Both bounds from the moments of r₁₂: masses 2 and 1 with the repulsion e^(−r/10)/(2r)

In the 3D continuum, two particles around a fixed centre have, in scaled units,
H = p₁²/4 + p₂²/2 − 1/r₁ − 1/r₂ + V, with V = e^(−r₁₂/10)/(2r₁₂).
Bound the lowest energy E.

Final and intermediate bounds are rounded outwards (lower ones down, upper ones up), with their terms rounded in the safe direction and Δ down. Gaps come from the printed bounds.

1. The bare state. Without V the ground state is φ = exp(−2r₁ − r₂), at −3/2, and the next level is 3/8 higher. That alone gives E ≥ −1.5. Convolving the two clouds gives u = r₁₂ the density −(128u/27 − 64u²/9)e^(−2u) + (128u/27 + 32u²/9)e^(−4u), so
⟨u⟩ = 185/108, ⟨u²⟩ = 15/4, ⟨u³⟩ = 1439/144, ⟨u⁴⟩ = 1005/32;
⟨ue^(u/10)⟩ ≈ 2.14368, ⟨u²e^(u/10)⟩ ≈ 4.92745, ⟨u³e^(u/10)⟩ ≈ 13.7906, ⟨u⁴e^(u/10)⟩ ≈ 45.5349, ⟨u⁵e^(u/10)⟩ ≈ 173.425;
⟨e^(−u/10)/u⟩ ≈ 0.722794, ⟨e^(−u/10)⟩ ≈ 0.845910, ⟨ue^(−u/10)⟩ ≈ 1.38313, ⟨u²e^(−u/10)⟩ ≈ 2.89054, ⟨u³e^(−u/10)⟩ ≈ 7.35170.

2. Lower bounds. For any f(u), write ⟨f⟩φ as fφ plus a part orthogonal to φ. A state's overlap with the first is limited by its ⟨V⟩, and with the second by its excitation energy, through Cauchy–Schwarz. So E ≥ −3/2 + Δ whenever 0 < Δ < 3/8 and ⟨f⟩²/Δ ≥ ⟨f²/V⟩ + Var f/(3/8 − Δ).
f = 1 is Bazley's choice: ⟨1/V⟩ ≤ 4.2874 allows Δ = 0.2332, so E ≥ −1.2668.
f = 1 − 0.14u: f² = 1 − 0.28u + 0.0196u², ⟨f⟩ ≥ 0.76018, ⟨f²/V⟩ ≤ 2.0686 and Var f ≤ 0.01599. As 0.76018²/0.2615 ≥ 2.0686 + 0.01599/(3/8 − 0.2615), E ≥ −1.2385.
f = 1 − 0.2u + 0.014u²: f² = 1 − 0.4u + 0.068u² − 0.0056u³ + 0.000196u⁴, ⟨f⟩ ≥ 0.70990, ⟨f²/V⟩ ≤ 1.7790 and Var f ≤ 0.01605. As 0.70990²/0.2622 ≥ 1.7790 + 0.01605/(3/8 − 0.2622), E ≥ −1.2378.

3. Upper bounds. The trial state g(u)φ lies ⟨(3/4)g′² + Vg²⟩/⟨g²⟩ above −3/2.
g = 1: E ≤ −3/2 + 0.36140 = −1.1386.
g = 1 + 0.4u: g² = 1 + 0.8u + 0.16u² and g′² = 0.16, so E ≤ −3/2 + (0.12 + 0.81042)/2.9703 ≤ −1.1867.
g = 1 + 0.2u + 0.06u²: g² = 1 + 0.4u + 0.16u² + 0.024u³ + 0.0036u⁴ and g′² = 0.04 + 0.048u + 0.0144u², so E ≤ −3/2 + (0.1322 + 0.68915)/2.6380 ≤ −1.1886.

Result: −1.2378 ≤ E ≤ −1.1886. Relative to the trial energy's rise above step 1, 0.3114, the gaps are 25.1% (constant f), 16.0% (linear f) and 15.8% (quadratic f).

Second case. Two particles around a fixed centre have, in scaled units,
H = p₁²/4 + p₂²/2 − 1/r₁ − 1/r₂ + V, with V = e^(−r₁₂/10)/(3r₁₂).

1. The bare state. As in the last case.

2. Lower bounds. Now E ≥ −3/2 + Δ whenever 0 < Δ < 3/8 and ⟨f⟩²/Δ ≥ ⟨f²/V⟩ + Var f/(3/8 − Δ).
f = 1 is Bazley's choice: ⟨1/V⟩ ≤ 6.4311 allows Δ = 0.1554, so E ≥ −1.3446.
f = 1 − 0.19u: f² = 1 − 0.38u + 0.0361u², ⟨f⟩ ≥ 0.67453, ⟨f²/V⟩ ≤ 2.3073 and Var f ≤ 0.02945. As 0.67453²/0.1847 ≥ 2.3073 + 0.02945/(3/8 − 0.1847), E ≥ −1.3153.
f = 1 − 0.3u + 0.03u²: f² = 1 − 0.6u + 0.15u² − 0.018u³ + 0.0009u⁴, ⟨f⟩ ≥ 0.59861, ⟨f²/V⟩ ≤ 1.7768 and Var f ≤ 0.02478. As 0.59861²/0.1876 ≥ 1.7768 + 0.02478/(3/8 − 0.1876), E ≥ −1.3124.

3. Upper bounds. The trial state g(u)φ lies ⟨(3/4)g′² + Vg²⟩/⟨g²⟩ above −3/2.
g = 1: E ≤ −3/2 + 0.24094 ≤ −1.2590.
g = 1 + 0.24u: g² = 1 + 0.48u + 0.0576u² and g′² = 0.0576, so E ≤ −3/2 + (0.0432 + 0.40284)/2.0382 ≤ −1.2811.
g = 1 + 0.2u + 0.01u²: g² = 1 + 0.4u + 0.06u² + 0.004u³ + 0.0001u⁴ and g′² = 0.04 + 0.008u + 0.0004u², so E ≤ −3/2 + (0.04141 + 0.38549)/1.9532 ≤ −1.2814.

Result: −1.3124 ≤ E ≤ −1.2814. Relative to the trial energy's rise above step 1, 0.2186, the gaps are 28.9% (constant f), 15.5% (linear f) and 14.2% (quadratic f).

Third case. Two particles around a fixed centre have, in scaled units,
H = p₁²/4 + p₂²/2 − 1/r₁ − 1/r₂ + V, with V = e^(−r₁₂/10)/(4r₁₂).

1. The bare state. As in the last case.

2. Lower bounds. Now E ≥ −3/2 + Δ whenever 0 < Δ < 3/8 and ⟨f⟩²/Δ ≥ ⟨f²/V⟩ + Var f/(3/8 − Δ).
f = 1 is Bazley's choice: ⟨1/V⟩ ≤ 8.5748 allows Δ = 0.1166, so E ≥ −1.3834.
f = 1 − 0.2u: f² = 1 − 0.4u + 0.04u², ⟨f⟩ ≥ 0.65740, ⟨f²/V⟩ ≤ 2.8973 and Var f ≤ 0.03264. As 0.65740²/0.1422 ≥ 2.8973 + 0.03264/(3/8 − 0.1422), E ≥ −1.3578.
f = 1 − 0.36u + 0.04u²: f² = 1 − 0.72u + 0.2096u² − 0.0288u³ + 0.0016u⁴, ⟨f⟩ ≥ 0.53333, ⟨f²/V⟩ ≤ 1.8101 and Var f ≤ 0.03068. As 0.53333²/0.1462 ≥ 1.8101 + 0.03068/(3/8 − 0.1462), E ≥ −1.3538.

3. Upper bounds. The trial state g(u)φ lies ⟨(3/4)g′² + Vg²⟩/⟨g²⟩ above −3/2.
g = 1: E ≤ −3/2 + 0.18070 = −1.3193.
g = 1 + 0.16u: g² = 1 + 0.32u + 0.0256u² and g′² = 0.0256, so E ≤ −3/2 + (0.0192 + 0.25723)/1.6441 ≤ −1.3318.
g = 1 + 0.13u + 0.01u²: g² = 1 + 0.26u + 0.0369u² + 0.0026u³ + 0.0001u⁴ and g′² = 0.0169 + 0.0052u + 0.0004u², so E ≤ −3/2 + (0.02049 + 0.25051)/1.6128 ≤ −1.3319.

Result: −1.3538 ≤ E ≤ −1.3319. Relative to the trial energy's rise above step 1, 0.1681, the gaps are 30.6% (constant f), 15.4% (linear f) and 13.0% (quadratic f).